Binary alloy on the triangular lattice, with V₁, V₂ and Y

The infinite triangular lattice consists of the integer points (x, y), with metric R² = x² + xy + y². Each site has an occupation n = 0 or 1, and H = Σ V nᵢnⱼ + Σ Y nᵢnⱼnₖnₗ, counting each pair once, with couplings labelled by symmetry class. A solute atom has n = 1, and a host atom n = 0. Y acts on every image of the rhombus (0,0), (1,0), (0,1), (1,1) (3 per site).

class | R² | example | pairs per site
1 | 1 | (0,0) to (1,0) | 3
2 | 3 | (0,0) to (1,1) | 3

Bound the least energy per site E₀ at each concentration θ from 0 to 1, for (V₁, V₂, Y) = (6, 1, −1), (20, 3, 3), (8, 6, −1), (3, 1, 1), (20, 3, −6), (10, −2, 1), (4, 1, −1), (5, 5, −1) and (3, −1, −1).

With spatial averages θ = ⟨n⟩, P = ⟨nᵢnⱼ⟩ and U = ⟨nᵢnⱼnₖnₗ⟩, the energy per site is E = 3V₁P₁ + 3V₂P₂ + 3YU. An inequality that holds in every state of a small cluster can be averaged over all the cluster's symmetry images. That makes it a linear constraint on these moments in any configuration, periodic or not. Below, a, b, c, … are the values on a cluster's sites, in order, and brackets give the classes of their pairs. Coexisting domains of two structures attain the chord between their points (θ, E). Kanamori's method proves a chord to be E₀ by writing E minus the chord as a sum of nonnegative terms.

For (6, 1, −1), E = 18P₁ + 3P₂ − 3U. A search of periodic cells suggests these structures, with moments (θ, P₁, P₂, U):
I: the pure host; (0, 0, 0, 0); E = 0
II: solute atoms only at (0,0), with periods (2,0), (0,2) (4-site 2×2 cell); (1/4, 0, 0, 0); E = 0
III: solute atoms only where x − y ≡ 0 mod 3 (3-site √3×√3 cell); (1/3, 0, 1/3, 0); E = 1
IV: solute atoms only where y ≡ 0 mod 2 (2-site cell); (1/2, 1/6, 1/6, 0); E = 7/2
V: host atoms only where x − y ≡ 0 mod 3 (3-site √3×√3 cell); (2/3, 1/3, 2/3, 0); E = 8
VI: the pure solute; (1, 1, 1, 1); E = 18

On the rhombus a (0,0), b (1,0), c (0,1), d (1,1), add these lines, whose means follow the arrows:
  ab + ac + bd + cd → 4P₁
  −4abcd → −4U
Over 2⁴ states the least sum is 0, so L₁ = P₁ − U ≥ 0.
Chord I–II is exact, as E = 3L₁ + 15P₁ + 3P₂ ≥ 0.
On the sites of L₁, add:
  −(a + b + c + d) → −4θ
  ab + ac + bc + bd + cd → 5P₁
  ad → P₂
  −3abcd → −3U
Over 2⁴ states the least sum is −1, so L₂ = 1 − 4θ + 5P₁ + P₂ − 3U ≥ 0.
Chord II–III is exact, as E − (12θ − 3) = 3L₂ + 3P₁ + 6U ≥ 0.
On the equilateral triangle a (0,0), b (1,0), c (0,1) [all pairs in class 1], the integer N = a+b+c has ⟨N⟩ = 3θ and ⟨N²⟩ = 3θ + 6P₁, so (N−1)(N−2) ≥ 0 gives L₃ = 1 − 3θ + 3P₁ ≥ 0.
Chord III–IV is exact, as E − (15θ − 4) = 3L₂ + L₃ + 6U ≥ 0.
On the rhombus a (0,0), b (1,0), c (0,1), d (1,1) [ab, ac, bc, bd, cd in class 1; ad in 2; abcd in U], L₄ = ⟨a(1−b)(1−c)(1−d) + (1−a)(1−c)(1−d) + (1−a)(1−b)(1−d) + (1−a)(1−b)(1−c)⟩ = 3 − 8θ + 5P₁ + P₂ − U ≥ 0.
Chord IV–V is exact, as E − (27θ − 10) = L₃ + 3L₄ ≥ 0.
On (0,0), (1,0) [in class 1], L₅ = ⟨(1−a)(1−b)⟩ = 1 − 2θ + P₁ ≥ 0.
Chord V–VI is exact, as E − (30θ − 12) = 3L₄ + 3L₅ ≥ 0.

The formation energies E − 18θ are −9/2 (II), −5 (III), −11/2 (IV) and −4 (V). A linear program at fixed θ also bounds E₀, starting from the range that the one-site moment leaves each term alone (Fréchet's inequalities). The table gives its bound at the θ of II, III, IV and V as larger clusters are admitted, and the worst gap there, relative to the 25/16 by which IV beats a random arrangement with the same θ, which has E = 81/16.

θ | 1/4 | 1/3 | 1/2 | 2/3 | gap
each term alone (Fréchet) | −3/4 | −1 | −3/2 | 5 | 320%
plus L on ≤ 3 sites | −3/4 | −1 | 3/2 | 5 | 192%
plus L on ≤ 4 sites | 0 | 1 | 7/2 | 8 | 0

For (20, 3, 3), E = 60P₁ + 9P₂ + 9U. The candidates are:
I: θ = 0, E = 0
II: θ = 1/4, E = 0
III: θ = 1/3, E = 3
IV: θ = 1/2, E = 23/2
V: θ = 2/3, E = 26
VII: host atoms only at (0,0), with periods (2,0), (0,2) (4-site 2×2 cell); (3/4, 1/2, 1/2, 0); E = 69/2
VI: θ = 1, E = 78

Chord I–II is exact, as E = 60P₁ + 9P₂ + 9U ≥ 0.
Chord II–III is exact, as E − (36θ − 9) = 9L₂ + 15P₁ + 36U ≥ 0.
Chord III–IV is exact, as E − (51θ − 14) = 9L₂ + 5L₃ + 36U ≥ 0.
Chord IV–V is exact, as E − (87θ − 32) = 5L₃ + 9L₄ + 18U ≥ 0.
Chord V–VII is exact, as E − (102θ − 42) = 9L₄ + 15L₅ + 18U ≥ 0.
On (0,0), (1,1) [in class 2], L₆ = ⟨(1−a)(1−b)⟩ = 1 − 2θ + P₂ ≥ 0.
On the sites of L₁, add:
  2(a + d) → 4θ
  −(ab + ac + bd + cd) → −4P₁
  −2ad → −2P₂
  2abcd → 2U
Over 2⁴ states the least sum is 0, so L₇ = 2θ − 2P₁ − P₂ + U ≥ 0.
Chord VII–VI is exact, as E − (174θ − 96) = 78L₅ + 18L₆ + 9L₇ ≥ 0.
The formation energies E − 78θ are −39/2 (II), −23 (III), −55/2 (IV), −26 (V) and −24 (VII).

For (8, 6, −1), E = 24P₁ + 18P₂ − 3U. The candidates are:
I: θ = 0, E = 0
II: θ = 1/4, E = 0
IV: θ = 1/2, E = 7
VIII: host atoms only where y ≡ 0 mod 3 (3-site cell); (2/3, 4/9, 1/3, 2/9); E = 16
VII: θ = 3/4, E = 21
VI: θ = 1, E = 39

Chord I–II is exact, as E = 3L₁ + 21P₁ + 18P₂ ≥ 0.
On the centred triangle a (1,−1), b (−1,0), c (0,0), d (0,1) [ac, bc, cd in 1; ab, ad, bd in 2], N = a+b+c+d has ⟨N⟩ = 4θ and ⟨N²⟩ = 4θ + 6P₁ + 6P₂, so (N−1)(N−2) ≥ 0 gives L₈ = 1 − 4θ + 3P₁ + 3P₂ ≥ 0.
Chord II–IV is exact, as E − (28θ − 7) = (3/2)L₂ + (11/2)L₈ + (3/2)U ≥ 0.
On (2,0), (0,1), (1,2) [all pairs in class 2], (a+b+c−1)(a+b+c−2) ≥ 0 gives L₉ = 1 − 3θ + 3P₂ ≥ 0.
On the sites of L₈, N = a+b+c+d has ⟨N⟩ = 4θ and ⟨N²⟩ = 4θ + 6P₁ + 6P₂, so (N−2)(N−3) ≥ 0 gives L₁₀ = 3 − 8θ + 3P₁ + 3P₂ ≥ 0.
Chord IV–VIII is exact, as E − (54θ − 20) = 3L₄ + 2L₉ + 3L₁₀ ≥ 0.
Chord VIII–VII is exact, as E − (60θ − 24) = 3L₄ + 6L₆ + 3L₁₀ ≥ 0.
Chord VII–VI is exact, as E − (72θ − 33) = 3L₄ + 9L₅ + 15L₆ ≥ 0.
The formation energies E − 39θ are −39/4 (II), −25/2 (IV), −10 (VIII) and −33/4 (VII).

For (3, 1, 1), E = 9P₁ + 3P₂ + 3U. The candidates are:
I: θ = 0, E = 0
II: θ = 1/4, E = 0
IV: θ = 1/2, E = 2
VII: θ = 3/4, E = 6
VI: θ = 1, E = 15

Chord I–II is exact, as E = 9P₁ + 3P₂ + 3U ≥ 0.
Chord II–IV is exact, as E − (8θ − 2) = (3/2)L₂ + (1/2)L₈ + (15/2)U ≥ 0.
Chord IV–VII is exact, as E − (16θ − 6) = (3/2)L₄ + (1/2)L₁₀ + (9/2)U ≥ 0.
Chord VII–VI is exact, as E − (36θ − 21) = 15L₅ + 6L₆ + 3L₇ ≥ 0.
The formation energies E − 15θ are −15/4 (II), −11/2 (IV) and −21/4 (VII).

For (20, 3, −6), E = 60P₁ + 9P₂ − 18U. The candidates are:
I: θ = 0, E = 0
II: θ = 1/4, E = 0
III: θ = 1/3, E = 3
IV: θ = 1/2, E = 23/2
VI: θ = 1, E = 51

Chord I–II is exact, as E = 18L₁ + 42P₁ + 9P₂ ≥ 0.
Chord II–III is exact, as E − (36θ − 9) = 9L₂ + 15P₁ + 9U ≥ 0.
Chord III–IV is exact, as E − (51θ − 14) = 9L₂ + 5L₃ + 9U ≥ 0.
On the rhombus a (0,0), b (1,0), c (0,1), d (1,1) [ab, ac, bc, bd, cd in class 1; abcd in U], ⟨(1−b)(1−c)(1−d) + abc(1−d) + bcd(1−a) + (1−a)(1−b)(1−c)⟩ = 2 − 6θ + 6P₁ − 2U, so L₁₁ = 1 − 3θ + 3P₁ − U ≥ 0.
Chord IV–VI is exact, as E − (79θ − 28) = 2L₂ + 7L₄ + 5L₁₁ ≥ 0.
The formation energies E − 51θ are −51/4 (II), −14 (III) and −14 (IV).

For (10, −2, 1), E = 30P₁ − 6P₂ + 3U. The candidates are:
I: θ = 0, E = 0
III: θ = 1/3, E = −2
V: θ = 2/3, E = 6
VI: θ = 1, E = 27

On the sites of L₆, L₁₂ = ⟨b(1−a)⟩ = θ − P₂ ≥ 0.
Chord I–III is exact, as E + 6θ = 6L₁₂ + 30P₁ + 3U ≥ 0.
Chord III–V is exact, as E − (24θ − 10) = 10L₃ + 6L₁₂ + 3U ≥ 0.
Chord V–VI is exact, as E − (63θ − 36) = 36L₅ + 3L₇ + 3L₁₂ ≥ 0.
The formation energies E − 27θ are −11 (III) and −12 (V).

For (4, 1, −1), E = 12P₁ + 3P₂ − 3U. The candidates are:
I: θ = 0, E = 0
II: θ = 1/4, E = 0
IV: θ = 1/2, E = 5/2
VI: θ = 1, E = 12

Chord I–II is exact, as E = 3L₁ + 9P₁ + 3P₂ ≥ 0.
Chord II–IV is exact, as E − (10θ − 5/2) = (9/4)L₂ + (1/4)L₈ + (15/4)U ≥ 0.
On the rhombus a (0,0), b (1,0), c (0,1), d (1,1) [ab, ac, bd, cd in 1; ad in 2; abcd in U], ⟨abd(1−c) + acd(1−b) + (1−a)(1−c)(1−d) + (1−a)(1−b)(1−d)⟩ = 2 − 6θ + 4P₁ + 2P₂ − 2U, so L₁₃ = 1 − 3θ + 2P₁ + P₂ − U ≥ 0.
Chord IV–VI is exact, as E − (19θ − 7) = 2L₄ + L₁₃ ≥ 0.
The formation energies E − 12θ are −3 (II) and −7/2 (IV).

For (5, 5, −1), E = 15P₁ + 15P₂ − 3U. The candidates are:
I: θ = 0, E = 0
II: θ = 1/4, E = 0
IV: θ = 1/2, E = 5
VIII: θ = 2/3, E = 11
VI: θ = 1, E = 27

Chord I–II is exact, as E = 3L₁ + 12P₁ + 15P₂ ≥ 0.
On a (1,−1), b (0,0), c (1,0), d (2,0), e (0,1), add:
  −(a + c + d + e) → −4θ
  ac + cd + ce → 3P₁
  ad + ae + de → 3P₂
  −abce → −U
Over 2⁵ states the least sum is −1, so L₁₄ = 1 − 4θ + 3P₁ + 3P₂ − U ≥ 0.
Chord II–IV is exact, as E − (20θ − 5) = 2L₈ + 3L₁₄ ≥ 0.
Chord IV–VIII is exact, as E − (36θ − 13) = L₉ + 3L₁₀ + 3L₁₃ ≥ 0.
Chord VIII–VI is exact, as E − (48θ − 21) = 3L₄ + 12L₆ ≥ 0.
The formation energies E − 27θ are −27/4 (II), −17/2 (IV) and −7 (VIII).

For (3, −1, −1), E = 9P₁ − 3P₂ − 3U. The candidates are:
I: θ = 0, E = 0
III: θ = 1/3, E = −1
VI: θ = 1, E = 3

Chord I–III is exact, as E + 3θ = 3L₁ + 3L₁₂ + 6P₁ ≥ 0.
Chord III–VI is exact, as E − (6θ − 3) = 3L₁₁ + 3L₁₂ ≥ 0.

The searches whose results were kept took 0.5 s.